Lower bounds from spin-reflection positivity for a 12-site piece of the square lattice in the attractive Hubbard model

The sites, with one orbital each, lie on a square grid:

 1   2   3   4
 5   6   7   8
         9
10  11  12

The 14 nearest-neighbour bonds are 1–2–3–4, 5–6–7–8, 10–11–12, 1–5, 2–6, 3–7, 4–8, 7–9 and 9–12. The Hamiltonian is H = −Σ tᵢⱼhᵢⱼ + U Σ nᵢ↑nᵢ↓, where hᵢⱼ = Σσ (c†ᵢσ cⱼσ + h.c.) hops along a bond. The hopping tᵢⱼ is −0.3 on the diagonals 1–6, 2–5, 2–7, 3–6, 3–8, 4–7, 6–9, 8–9 and 9–11, and 1 on the other bonds, with U = −2.

E(N) is the lowest energy of this finite lattice model with N electrons. We certify E(6) and its even neighbours.

Bounds are rounded outwards (lower ones down, upper ones up), unless marked ≈. Differences and percentages come from the printed numbers, and errors marked < are rounded up.

Every multiplet of 6 electrons has a state with three of each spin. Its amplitudes form a 220×220 matrix W, indexed by the up and down occupations a and b. H acts as L(W) = TW + WT + D∘W, where T is the one-body operator for three spinless fermions, ∘ multiplies entries and D(a, b) = −2a·b. So D is minus a Gram matrix.

Replacing a Hermitian W by |W| can't raise that term and changes no other, so some lowest state has W₀ ⪰ 0 (Lieb). If W ≻ 0 and L(W) ⪰ eW, then E(6) tr(W₀W) = tr(W₀L(W)) ≥ e tr(W₀W). This matrix form of Barta's bound needs only 220×220 factorizations for 48,400 amplitudes. The one-electron levels are −2.172, −1.612, −1.426, −1.189, −0.943, −0.497, 0.070, 0.191, 0.705, 1.671, 1.940 and 3.260. W = 1 has L(W) = 2T − 6, so the lowest three give e ≈ 2×(−5.210) − 6 = −16.420. The best determinant found gives −12.31787 and a converged Lanczos vector −12.85458. Errors below are measured from the latter, as shares of the correlation energy between the two, 0.53671.

The matrix exp(−βT) is a number-projected BCS state, and multiplying its entries by exp(−gD), a Gutzwiller factor, keeps it positive. With tr W² = 1 and δ = 10⁻⁷ added to the diagonal, the largest e and the Rayleigh quotient bracket E(6) (a dash is below −100):

β | g = 0 | g = 0.05 | g = 0.1 | g = 0.2 | g = 0.3
0.3 | [−14.4, −10.7] | [−14.6, −10.4] | [−14.7, −10.2] | [−14.9, −9.6] | [−15.1, −9.1]
0.5 | [−14.8, −11.8] | [−13.9, −11.6] | [−14.0, −11.4] | [−14.3, −10.9] | [−14.6, −10.3]
0.7 | [−43, −12.22] | [−15.2, −12.18] | [−13.59, −12.08] | [−13.9, −11.7] | [−14.2, −11.1]
1.5 | [–, −12.42] | [−43, −12.58] | [−19.7, −12.67] | [−13.32, −12.62] | [−13.46, −12.32]
3 | [–, −12.26] | [−54, −12.46] | [−30, −12.61] | [−19.2, −12.72] | [−17.1, −12.57]
10 | [–, −12.05] | [−77, −12.25] | [−56, −12.40] | [−40, −12.56] | [−32, −12.50]

The best lower bound here, at β = 1.5 and g = 0.2, errs by 87%, and the best upper bound, at β = 3 and g = 0.2, by 25%. The latter state's own lower bound is worse than that of W = 1. Lanczos vectors grown from W = 1 needn't be positive, so δ is tuned for their lower bounds.

steps | least eigenvalue of W | δ | E(6) ≥ | error | E(6) ≤ | error
4 | −0.04 | 0.1 | −14.36 | 280% | −11.877 | 182%
8 | −0.01 | 0.03 | −13.47 | 115% | −12.722 | 25%
12 | −0.002 | 0.03 | −13.86 | 187% | −12.823 | 5.9%
16 | −0.001 | 0.01 | −13.44 | 109% | −12.842 | 2.3%
24 | −4×10⁻⁴ | 0.003 | −13.28 | 79% | −12.8534 | 0.22%
32 | −2×10⁻⁵ | 3×10⁻⁴ | −12.949 | 18% | −12.85454 | 0.0075%
48 | 2×10⁻⁶ | 10⁻⁵ | −12.8565 | 0.36% | −12.85458 | <0.002%

After 111 Lanczos steps, W's eigenvalues begin 0.819, 0.321, 0.238, 0.173 and 0.165. With δ = 10⁻⁷ it proves −12.85461 ≤ E(6) ≤ −12.85458, in 0.3 s. Other sectors go the same way.

N | size of W | free electrons | E(N) ≥ | E(N) ≤ | E(N) − E(N − 2)
2 | 12 | −4.344 | −4.8722 | −4.8721 | –
4 | 66 | −7.568 | −8.9670 | −8.9669 | [−4.0949, −4.0947]
6 | 220 | −10.420 | −12.8547 | −12.8545 | [−3.8878, −3.8875]
8 | 495 | −12.798 | −16.5313 | −16.5312 | [−3.6768, −3.6765]
10 | 792 | −14.684 | −19.8845 | −19.8844 | [−3.3533, −3.3531]

So at N = 6 the next pair costs 0.2107 to 0.2113 more than the last, against 0.474 for free electrons.